Density-matrix bounds for BePH as Be–P–H bends, (4e, 5o)

The model geometry is Cs, with these bond lengths in Å: Be–P 1.90; P–H 1.46. Angle: H–P–Be 77°. From there the angle Be–P–H is set to θ = 75°, 90°, 105°, 120°, 135°, 150°, 165° and 180°. At each point H is the Coulomb Hamiltonian of 4 electrons in the 5 natural orbitals of a ¹A′ CASSCF/def2-TZVP solution, with 8 inner orbitals (7 a′, 1 a″) kept full. This finite model is defined by its integrals in double precision, and its lower bounds say nothing about the continuum.

Orbitals at 75° (Cs labels; main atomic weights; outer means beyond the valence shells):
1 (a″): π(Be–P); P 3p 83%, Be 2p 17%
2 (a′): σ(Be–P); P 3p 53%, Be 2s 29%
3 (a′): σ*(Be–P); Be 2s 51%, P 3p 37%
4 (a″): π*(Be–P); Be 2p 72%, P 3p 16%, non-valence 12%
5 (a′): outer P d

E(θ) is H's lowest singlet eigenvalue, in millihartree (mEh) from −355.852 hartree. The correlation energy will mean its depth below Φ, the closed-shell determinant of these orbitals with most weight in that state (or the lowest, where none has any). How do the lower bounds hold up along this path, and do MP2 or coupled cluster fall below them?

Energy bounds are rounded outwards (lower ones down, upper ones up), and MP2, CCSD and CCSD(T) energies towards E. The bounds' gaps, and the percentages that follow, come from the printed numbers, and are rounded up where marked ≤.

⟨H⟩ is linear in the one- and two-electron density matrices (the moments), so its minimum under conditions that every state obeys is a lower bound, here certified in interval arithmetic. The minimizing moments are called the optimum. With annihilators a, occupations n = a†a and their total N, ⟨B†B⟩ ≥ 0 for any linear combination B of monomials aa (D), a†a† (Q) or a†a (G). For aaa (T1) or a†aa (T2), the three-electron terms cancel in ⟨B†B + BB†⟩ ≥ 0. The moments are spin-invariant, and obey the sum rules ⟨X(N − 4)⟩ = ⟨XS_z⟩ = 0 for X = 1 or a†a.

Full CI gives the trial state Ψ (¹A′), which is numerically exact, so the gaps below are the lower bounds' own slack.
θ | natural occupations | weight of Φ | correlation energy | E ≤
75° | 1.92 1.90 0.09 0.07 0.02 | 0.91 | 60.9 | −61.176
90° | 1.92 1.89 0.10 0.07 0.02 | 0.91 | 63.1 | −62.738
105° | 1.92 1.87 0.12 0.07 0.02 | 0.90 | 66.1 | −60.628
120° | 1.93 1.84 0.15 0.07 0.02 | 0.89 | 69.8 | −54.177
135° | 1.93 1.79 0.20 0.06 0.02 | 0.87 | 74.1 | −43.671
150° | 1.94 1.70 0.29 0.05 0.02 | 0.82 | 79.6 | −30.339
165° | 1.95 1.44 0.56 0.04 0.02 | 0.70 | 92.6 | −17.558
180° | 1.95 1.00 1.00 0.03 0.02 | < 0.01 | 164 | −11.728
At 180°, Φ's low weight depends on the choice of orbitals: Ψ's leading configuration has two open shells, and mixing those gives a closed-shell determinant with at least half that configuration's weight.
At 180°, Φ is a poor reference. It may lie well above the Hartree–Fock determinant, which would make the relative gaps there look smaller.

Lower bounds, with each gap as a share of the correlation energy:
θ | DQ | DQG | DQG+T1 | DQG+T1+T2
75° | −174.6 (186%) | −64.66 (5.7%) | −62.997 (3.0%) | −61.341 (0.27%)
90° | −179.6 (185%) | −66.52 (6.0%) | −64.707 (3.1%) | −62.900 (0.26%)
105° | −181.1 (182%) | −64.72 (6.2%) | −62.75 (3.2%) | −60.779 (0.23%)
120° | −176.9 (176%) | −58.51 (6.2%) | −56.40 (3.2%) | −54.317 (0.20%)
135° | −165.6 (165%) | −48.12 (6.0%) | −45.93 (3.0%) | −43.802 (0.18%)
150° | −146.1 (145%) | −34.65 (5.4%) | −32.55 (2.8%) | −30.463 (0.16%)
165° | −114.2 (104%) | −20.86 (3.6%) | −19.334 (1.9%) | −17.650 (0.099%)
180° | −99.1 (53%) | −13.363 (1.0%) | −12.740 (0.62%) | −11.729 (≤ 0.00061%)
mean seconds | 0.01 | 0.02 | 0.03 | 0.1

Next is the DQG optimum, uncertified. An eigenvalue is the least value of a condition's mean square over B with coefficients of norm 1 (– if above −10⁻⁵).
θ | DQG gap | largest difference from Ψ's occupations | T1 eigenvalue | T2 eigenvalue | gap closed by T1
75° | 3.484 | 0.013 | −0.0097 | −0.015 | 48%
90° | 3.782 | 0.014 | −0.011 | −0.016 | 48%
105° | 4.092 | 0.015 | −0.012 | −0.017 | 48%
120° | 4.333 | 0.015 | −0.012 | −0.017 | 49%
135° | 4.449 | 0.015 | −0.012 | −0.019 | 49%
150° | 4.311 | 0.014 | −0.011 | −0.019 | 49%
165° | 3.302 | 0.014 | −0.0070 | −0.012 | 46%
180° | 1.635 | 0.0064 | −0.0076 | −0.016 | 38%

At 75°, Ψ has the leading weights |22000⟩ 0.914, |11110⟩ 0.028, |20200⟩ 0.025 (digits are occupations of that point's natural orbitals, in order). The DQG optimum violates T1, for example on orbitals 1 [π(Be–P)], 2 [σ(Be–P)], 3 [σ*(Be–P)], 4 [π*(Be–P)] and 5 [outer P d]. Take B₁ = a₅↓a₅↑a₄↑, B₂ = a₃↑a₂↓a₁↑ and B₃ = a₄↑a₁↓a₁↑, with {B₁†, B₂} = 0 (braces are anticommutators).
rounded mean of | Ψ | DQG
{B₁†, B₁} = n₄↑n₅↑n₅↓ + (1−n₄↑)(1−n₅↑)(1−n₅↓) = 1 − n₄↑ − n₅↑ − n₅↓ + n₄↑n₅↑ + n₄↑n₅↓ + n₅↑n₅↓ | 0.9545 | 0.9516
{B₂†, B₂} = n₁↑n₂↓n₃↑ + (1−n₁↑)(1−n₂↓)(1−n₃↑) | 0.0203 | 0.0193
{B₃†, B₃} = n₁↑n₁↓n₄↑ + (1−n₁↑)(1−n₁↓)(1−n₄↑) | 0.0117 | 0.0059
{B₁†, B₃} = [n₄↑ + (1−n₄↑)]a†₅↑a†₅↓a₁↓a₁↑ = a†₅↑a†₅↓a₁↓a₁↑ | −0.0673 | −0.0719
{B₂†, B₃} = [n₁↑ + (1−n₁↑)]a†₂↓a†₃↑a₄↑a₁↓ = a†₂↓a†₃↑a₄↑a₁↓ | −0.0107 | −0.0112
For B = B₁ + 4B₂ + 9B₃, the last column gives ⟨B†B + BB†⟩ = 0.9516 + 16×0.0193 + 81×0.0059 − 18×0.0719 − 72×0.0112 = −0.3623, against 0.2452 in Ψ. Alone, this 3×3 block gives E ≥ −64.48, closing 5.2% of the gap.

That optimum also violates T2, for example on orbitals 1 [π(Be–P)], 2 [σ(Be–P)], 3 [σ*(Be–P)] and 4 [π*(Be–P)]. Take B₁ = a†₂↓a₄↑a₂↑ and B₂ = a†₁↓a₃↑a₂↑.
rounded mean of | Ψ | DQG
{B₁†, B₁} = n₂↑(1−n₂↓)n₄↑ + (1−n₂↑)n₂↓(1−n₄↑) = n₂↓ − n₂↑n₂↓ + n₂↑n₄↑ − n₂↓n₄↑ | 0.019 | 0.016
{B₂†, B₂} = (1−n₁↓)n₂↑n₃↑ + n₁↓(1−n₂↑)(1−n₃↑) | 0.008 | 0.002
{B₁†, B₂} = −[n₂↑ + (1−n₂↑)]a†₁↓a†₄↑a₃↑a₂↓ = −a†₁↓a†₄↑a₃↑a₂↓ | 0.011 | 0.011
In the last column the cross term's size exceeds the Cauchy–Schwarz limit √(0.016×0.002) = 0.006. For B = B₁ − 2B₂, ⟨B†B + BB†⟩ = 0.016 + 4×0.002 − 4×0.011 = −0.020, against 0.007 in Ψ. Alone, this 2×2 block gives E ≥ −64.48, closing 5.2% of the gap.

At 135°, where the DQG gap is largest in mEh, Ψ has the leading weights |22000⟩ 0.865, |20200⟩ 0.080, |11110⟩ 0.026. The DQG optimum violates T2, for example on orbitals 1 [π(Be–P)], 2 [nonbonding], 3 [σ*(Be–P)] and 4 [π*(Be–P)]. Take B₁ = a†₃↓a₄↑a₃↑ and B₂ = a†₁↓a₃↑a₂↑.
rounded mean of | Ψ | DQG
{B₁†, B₁} = n₃↑(1−n₃↓)n₄↑ + (1−n₃↑)n₃↓(1−n₄↑) = n₃↓ − n₃↑n₃↓ + n₃↑n₄↑ − n₃↓n₄↑ | 0.0030 | 0.0013
{B₂†, B₂} = (1−n₁↓)n₂↑n₃↑ + n₁↓(1−n₂↑)(1−n₃↑) | 0.0054 | −0.0009
{B₁†, B₂} = −[n₃↑ + (1−n₃↑)]a†₁↓a†₄↑a₃↓a₂↑ = −a†₁↓a†₄↑a₃↓a₂↑ | 0.0027 | 0.0042
The last column's −0.0009 for B₂ is already impossible, and the cross term makes it worse. For B = B₁ − B₂, ⟨B†B + BB†⟩ = 0.0013 − 0.0009 − 2×0.0042 = −0.0080, against 0.0030 in Ψ. Alone, this 2×2 block gives E ≥ −47.84, closing 6.3% of the gap.

That optimum also violates T1, for example on orbitals 2 [nonbonding], 3 [σ*(Be–P)] and 4 [π*(Be–P)]. Take B₁ = a₄↓a₄↑a₂↑ and B₂ = a₃↓a₃↑a₂↑.
rounded mean of | Ψ | DQG
{B₁†, B₁} = n₂↑n₄↑n₄↓ + (1−n₂↑)(1−n₄↑)(1−n₄↓) = 1 − n₂↑ − n₄↑ − n₄↓ + n₂↑n₄↑ + n₂↑n₄↓ + n₄↑n₄↓ | 0.091 | 0.097
{B₂†, B₂} = n₂↑n₃↑n₃↓ + (1−n₂↑)(1−n₃↑)(1−n₃↓) | 0.007 | −0.001
{B₁†, B₂} = [n₂↑ + (1−n₂↑)]a†₄↑a†₄↓a₃↓a₃↑ = a†₄↑a†₄↓a₃↓a₃↑ | 0.020 | 0.017
The last column's −0.001 for B₂ is already impossible, and the cross term makes it worse. For B = B₁ − 4B₂, ⟨B†B + BB†⟩ = 0.097 − 16×0.001 − 8×0.017 = −0.055, against 0.043 in Ψ. Alone, this 2×2 block gives E ≥ −48.06, closing 1.3% of the gap.

At 180°, Ψ has the leading weights |21100⟩ 0.972, |01120⟩ 0.012, |01102⟩ 0.0098. The DQG optimum violates T2, for example on orbitals 1, 2 [P 3pπ], 3 [on Be] and 4 [Be 2pπ]. Take B₁ = a†₃↓a₄↑a₂↓ and B₂ = a†₃↓a₂↑a₁↓.
rounded mean of | Ψ | DQG
{B₁†, B₁} = n₂↓(1−n₃↓)n₄↑ + (1−n₂↓)n₃↓(1−n₄↑) = n₃↓ − n₂↓n₃↓ + n₂↓n₄↑ − n₃↓n₄↑ | 0.498 | 0.504
{B₂†, B₂} = n₁↓n₂↑(1−n₃↓) + (1−n₁↓)(1−n₂↑)n₃↓ | 0.004 | −0.001
{B₁†, B₂} = [(1−n₃↓) + n₃↓]a†₂↓a†₄↑a₂↑a₁↓ = a†₂↓a†₄↑a₂↑a₁↓ | −0.035 | −0.042
The last column's −0.001 for B₂ is already impossible, and the cross term makes it worse. For B = B₁ + 8B₂, ⟨B†B + BB†⟩ = 0.504 − 64×0.001 − 16×0.042 = −0.232, against 0.194 in Ψ. Alone, this 2×2 block, the better of two tried, gives E ≥ −13.304, closing 3.6% of the gap.

MP2, CCSD (iterated from the CISD amplitudes) and CCSD(T) are floating-point values for the same H, on the restricted Hartree–Fock solution that Φ relaxes to. A value below a lower bound is marked with the first rung that shows it. A – means that the method was not run, the reference being too poor, or did not converge. Unmarked values lie above E.
θ | HOMO–LUMO gap (hartree) | MP2 | CCSD | CCSD(T)
75° | 0.34 | −44.9 | −60.05 | −60.79
90° | 0.33 | −45.7 | −61.37 | −62.32
105° | 0.32 | −42.5 | −58.94 | −60.17
120° | 0.31 | −34.5 | −52.20 | −53.71
135° | 0.30 | −21.6 | −41.5 | −43.27
150° | 0.28 | −3.1 | −28.0 | −30.242
165° | 0.23 | 24.6 | −15.5 | −19.45 < DQG+T1
180° | – | – | – | –
CCSD(T) is below this H's exact energy at 165°, by at least −17.650 − (−19.45) = 1.8 mEh (1.9% of the correlation energy).

One point's lower bound and another's upper bound enclose E(180°) − E(90°), which the trial energies put at 51.01.
conditions | at least | at most | width over that
DQG | −13.363 − (−62.738) = 49.375 | −11.728 − (−66.52) = 54.792 | 11%
DQG+T1 | −12.740 − (−62.738) = 49.998 | −11.728 − (−64.707) = 52.979 | 5.8%
DQG+T1+T2 | −11.729 − (−62.738) = 51.009 | −11.728 − (−62.900) = 51.172 | 0.32%
DQG+T1+T2 proves that 90° is the lowest of these points in this orbital space, whereas DQG+T1 cannot rule out 75° or 105°.